Entropy of a five-state model with exclusions on the square lattice

Each site of the infinite square lattice is in one of the states a, b, c, d, e. Nearest neighbours must form one of the pairs aa, ab, ac, ad, be, ce, in either order. All allowed configurations have weight 1. Bound κ = lim Z^(1/N), where Z sums these weights on a rectangle of N sites with free boundaries. The entropy per site is ln κ.

Bounds are rounded outwards (lower ones down, upper ones up), and the gaps between them come from the printed numbers.

Let λₙ and μₙ be the growth factors of Z per row on an open strip and on a cylinder, with rows of n sites. Building Z column by column instead uses a matrix S that is symmetric, because the weights are mirror symmetric. Rayleigh's principle for S, with half of a strip as trial vector, gives κ^(n−m) ≥ λₙ/λₘ for odd m < n, and tr Sⁿ gives κⁿ ≤ μₙ for even n (Calkin–Wilf).

Each growth factor is the top eigenvalue of a transfer matrix T. Rows equivalent under spatial symmetry or exchanging b with c form one class, as do those joined by a slash, which continue alike. Entry (i, j) sums the weights of all rows of class j that can follow one of class i. Rows that are forbidden, or that nothing can follow, are left out.

Strip of 1, on a, b, d, e: T = [1 2 1 0; 1 0 0 1; 1 0 0 0; 0 2 0 0] has the characteristic factor x⁴ − x³ − 5x² + 2x + 2, so λ₁ ≈ 2.5374.
Strip of 2, on aa, ab, ad, be: T = [1 4 2 0; 1 2 1 2; 1 2 1 0; 0 2 0 2] has the characteristic factor x⁴ − 6x³ + x² + 14x + 4, so λ₂ ≈ 5.2816. Closing it changes nothing, so μ₂ = λ₂.
Strip of 3, on aaa, aab, aad, aba, abe, ada, bab/bac, bad, beb/bec, dad, ebe: T = [1 4 2 2 0 1 4 4 0 1 0; 1 2 1 2 2 1 0 0 0 0 0; 1 2 1 2 0 1 0 0 0 0 0; 1 4 2 0 0 0 4 4 4 1 0; 0 2 0 0 0 0 4 2 4 0 0; 1 4 2 0 0 0 4 4 0 1 0; 1 0 0 2 4 1 0 0 0 0 2; 1 0 0 2 2 1 0 0 0 0 0; 0 0 0 2 4 0 0 0 0 0 2; 1 0 0 2 0 1 0 0 0 0 0; 0 0 0 0 0 0 4 0 4 0 0] maps (50, 28, 23, 46, 27, 38, 29, 21, 21, 16, 18) to (554, 313, 259, 508, 298, 424, 324, 234, 236, 180, 200), so 298/27 ≤ λ₃ ≤ 259/23. Numerically, λ₃ ≈ 11.128.
Cylinder of 3, on aaa, aab, aad: T = [1 6 3; 1 4 2; 1 4 2] has the characteristic factor x² − 7x − 3, so μ₃ = (7 + √61)/2 ≈ 7.4051.
Strip of 4, on aaaa, aaab, aaad, aaba, aabe, aada, abab/abac, abad, abeb/abec, adab, adad, baab/baac, baad, babe/bace, bebe/bece, daad, dabe: T = [1 4 2 4 0 2 8 4 0 4 2 4 4 0 0 1 0; 1 2 1 4 2 2 4 2 0 2 1 0 0 4 0 0 2; 1 2 1 4 0 2 4 2 0 2 1 0 0 0 0 0 0; 1 4 2 2 0 1 4 2 4 2 1 4 4 0 0 1 0; 0 2 0 0 0 0 4 0 4 2 0 4 2 0 0 0 0; 1 4 2 2 0 1 4 2 0 2 1 4 4 0 0 1 0; 1 2 1 2 2 1 4 2 4 2 1 0 0 4 4 0 2; 1 2 1 2 0 1 4 2 4 2 1 0 0 0 0 0 0; 0 0 0 2 2 0 4 2 4 0 0 0 0 4 4 0 2; 1 2 1 2 2 1 4 2 0 2 1 0 0 4 0 0 2; 1 2 1 2 0 1 4 2 0 2 1 0 0 0 0 0 0; 1 0 0 4 4 2 0 0 0 0 0 0 0 0 0 0 0; 1 0 0 4 2 2 0 0 0 0 0 0 0 0 0 0 0; 0 2 0 0 0 0 4 0 4 2 0 0 0 4 4 0 0; 0 0 0 0 0 0 4 0 4 0 0 0 0 4 4 0 0; 1 0 0 4 0 2 0 0 0 0 0 0 0 0 0 0 0; 0 2 0 0 0 0 4 0 4 2 0 0 0 0 0 0 0] maps (27, 19, 15, 20, 11, 18, 21, 15, 15, 17, 13, 8, 7, 13, 10, 6, 9) to (637, 449, 357, 478, 262, 418, 491, 359, 346, 391, 299, 187, 165, 308, 236, 143, 216), so 391/17 ≤ λ₄ ≤ 216/9. Numerically, λ₄ ≈ 23.500.
Cylinder of 4, on aaaa, aaab, aaad, abab/abac, abad, abeb/abec, adad, bebe/bece: T = [1 8 4 8 8 0 2 0; 1 6 3 4 4 4 1 0; 1 6 3 4 4 0 1 0; 1 4 2 4 4 8 1 4; 1 4 2 4 4 4 1 0; 0 2 0 4 2 8 0 4; 1 4 2 4 4 0 1 0; 0 0 0 4 0 8 0 4] maps (32, 23, 20, 26, 20, 18, 17, 14) to (698, 503, 431, 565, 437, 390, 365, 304), so 365/17 ≤ μ₄ ≤ 503/23. Numerically, μ₄ ≈ 21.742.

Each eigenvalue lies between a Rayleigh quotient and the largest ratio (Tv)ᵢ/vᵢ of a positive vector (Collatz–Wielandt), and what follows uses those enclosures unrounded, or the exact values. The table takes the best m, and gives the least gap so far in ln κ over the entropy, Δ ≈ 0.76 per site. The time at n = 5 includes finding μ₅.
n | m | κ ≥ | κ ≤ | gap/Δ | time
2 | 1 | 2.0814 | 2.2982 | 13% | <0.01 s
3 | 1 | 2.0941 | – | 12% | <0.01 s
4 | 3 | 2.1118 | 2.1594 | 2.9% | 0.02 s
5 | 3 | 2.1136 | – | 2.8% | 0.06 s
6 | 5 | 2.1179 | 2.1392 | 1.3% | 0.5 s
7 | 5 | 2.1188 | – | 1.3% | 0.8 s
8 | 7 | 2.1215 | 2.1336 | 0.75% | 19 s

Parity matters here: μ₃^(1/3) = 1.949 is below κ. The trial vector may also weight the states a, b, c, d, e along each side of the strip: (5, 6, 6, 5, 4) lifts √(λ₃/λ₁) from 2.0941 to 2.0976, and (1, 50, 0, 42, 1) lifts λ₄/λ₃ from 2.1118 to 2.1244.

Altogether 2.1244 ≤ κ ≤ 2.1336, so 0.7534 ≤ ln κ ≤ 0.7579. With activities exp(∓0.2) for state a, μ₈ gives κ ≤ 1.9685 and κ ≤ 2.3801. By convexity, with κ ≥ 2.1244, its share ρ of the sites obeys 0.38 ≤ ρ ≤ 0.57.